Width of the third band of the optical superlattice 6 cos 2x + 8 cos 4x

An atom on the infinite line has H = −d²/dx² + V with V = 6 cos 2x + 8 cos 4x, of period π, in recoil units. Bound the width of band 3, counting the lowest as 1.

Bounds are rounded outwards (lower ones down, upper ones up). Percentages, and bounds on the width for this V, come from the printed numbers.

V is even, so by Floquet theory gap n lies between the levels aₙ and bₙ that grow out of cos nx and sin nx. Band 3 runs from max(a₂, b₂) to min(a₃, b₃), and bounding all four as below shows that these are a₂ and b₃. Subdividing the period proves V ≥ v = −8.57, against −14 from the amplitudes alone.

a₂ is the second level among 1, cos 2x, cos 4x, …, where
V × 1 = 6 cos 2x + 8 cos 4x
V cos 2x = 3 + 4 cos 2x + 3 cos 4x + 4 cos 6x
V cos 4x = 4 + 3 cos 2x + 3 cos 6x + 4 cos 8x
V cos 6x = 4 cos 2x + 3 cos 4x + 3 cos 8x + 4 cos 10x
Twice the mean of f(H − E)g, for f and g up to cos 6x, is the matrix

  [−2E, 6, 8, 0]
  [6, 8 − E, 3, 4]
  [8, 3, 16 − E, 3]
  [0, 4, 3, 36 − E]

At E = 7.23 its pivots in Gaussian elimination (exact in sign) are −14.5, 3.26, 0.944 and −0.0820. As two are negative, min–max gives a₂ < 7.23. On the omitted waves H − E ≥ q² + v − E, where q ≥ 8 is the wave number. So the Schur complement is at least the matrix minus Σ uuᵀ/(q² + v − E), with u each wave's column of couplings. For the lower bound take E = 7.154:

omitted | u | denominator
cos 8x | (0, 0, 4, 3) | 64 − 8.57 − 7.154 = 48.276
cos 10x | (0, 0, 0, 4) | 100 − 8.57 − 7.154 = 84.276

The entries that change are
(3, 3): 8.846 − 16/48.276 ≈ 8.51457
(3, 4): 3 − 12/48.276 ≈ 2.75143
(4, 4): 28.846 − 9/48.276 − 16/84.276 ≈ 28.46972

The pivots become −14.3, 3.36, 0.976 and 0.0205. As only one is negative, a₂ ≥ 7.154.

b₃ is the second level among sin x, sin 3x, sin 5x, …, where
V sin x = −3 sin x − sin 3x + 4 sin 5x
V sin 3x = −sin x + 3 sin 5x + 4 sin 7x
V sin 5x = 4 sin x + 3 sin 3x + 3 sin 7x + 4 sin 9x
V sin 7x = 4 sin 3x + 3 sin 5x + 3 sin 9x + 4 sin 11x
Up to sin 7x the matrix is

  [−2 − E, −1, 4, 0]
  [−1, 9 − E, 3, 4]
  [4, 3, 25 − E, 3]
  [0, 4, 3, 49 − E]

At E = 8.402 its pivots are −10.4, 0.694, 8.28 and −0.0494. As two are negative, b₃ < 8.402. For the lower bound take E = 8.391:

omitted | u | denominator
sin 9x | (0, 0, 4, 3) | 81 − 8.57 − 8.391 = 64.039
sin 11x | (0, 0, 0, 4) | 121 − 8.57 − 8.391 = 104.039

The entries that change are
(3, 3): 16.609 − 16/64.039 ≈ 16.35915
(3, 4): 3 − 12/64.039 ≈ 2.81261
(4, 4): 40.609 − 9/64.039 − 16/104.039 ≈ 40.31467

The pivots become −10.4, 0.705, 8.20 and 0.0137. As only one is negative, b₃ ≥ 8.391.

So 1.161 ≤ b₃ − a₂ ≤ 1.248. With other numbers of waves in each sector:

waves | a₂ | b₃ | uncertainty/width | time
2 | [4.4, 9.9] | [7.9, 9.1] | 546% | 2 ms
3 | [7.09, 7.42] | [8.31, 8.71] | 60% | 2 ms
4 | [7.154, 7.230] | [8.391, 8.402] | 7.1% | 2 ms
5 | [7.16604, 7.16684] | [8.39241, 8.39341] | 0.15% | 2 ms
6 | [7.16609, 7.16625] | [8.392487, 8.392506] | 0.015% | 2 ms
7 | [7.16610259, 7.16610296] | [8.39248875, 8.39248929] | 7.4×10⁻⁵% | 2 ms

The width therefore lies in [1.22638579, 1.22638670], about 25% of the free value 9 − 4.

A band's Wannier function is centred on x = 0 if its two edges have the same parity, and on π/2 otherwise (Kohn, Zak). Certified with up to 24 waves, and rounded outwards:

band | bottom | top | centre
1 | a₀ ≥ −2.90 | b₁ ≤ −2.76 | π/2
2 | a₁ ≥ −1.15 | b₂ ≤ −0.87 | π/2
3 | a₂ ≥ 7.16 | b₃ ≤ 8.40 | π/2
4 | a₃ ≥ 12.03 | b₄ ≤ 15.65 | π/2
5 | a₄ ≥ 18.28 | b₅ ≤ 25.30 | π/2

Changing one amplitude:

amplitude of cos 4x | width of band 3
−8 | [1.78, 1.79]
0 | [3.17, 3.18]
4 | [1.90, 1.91]
8 | [1.22, 1.23]
16 | [0.738, 0.739]
24 | [0.559, 0.560]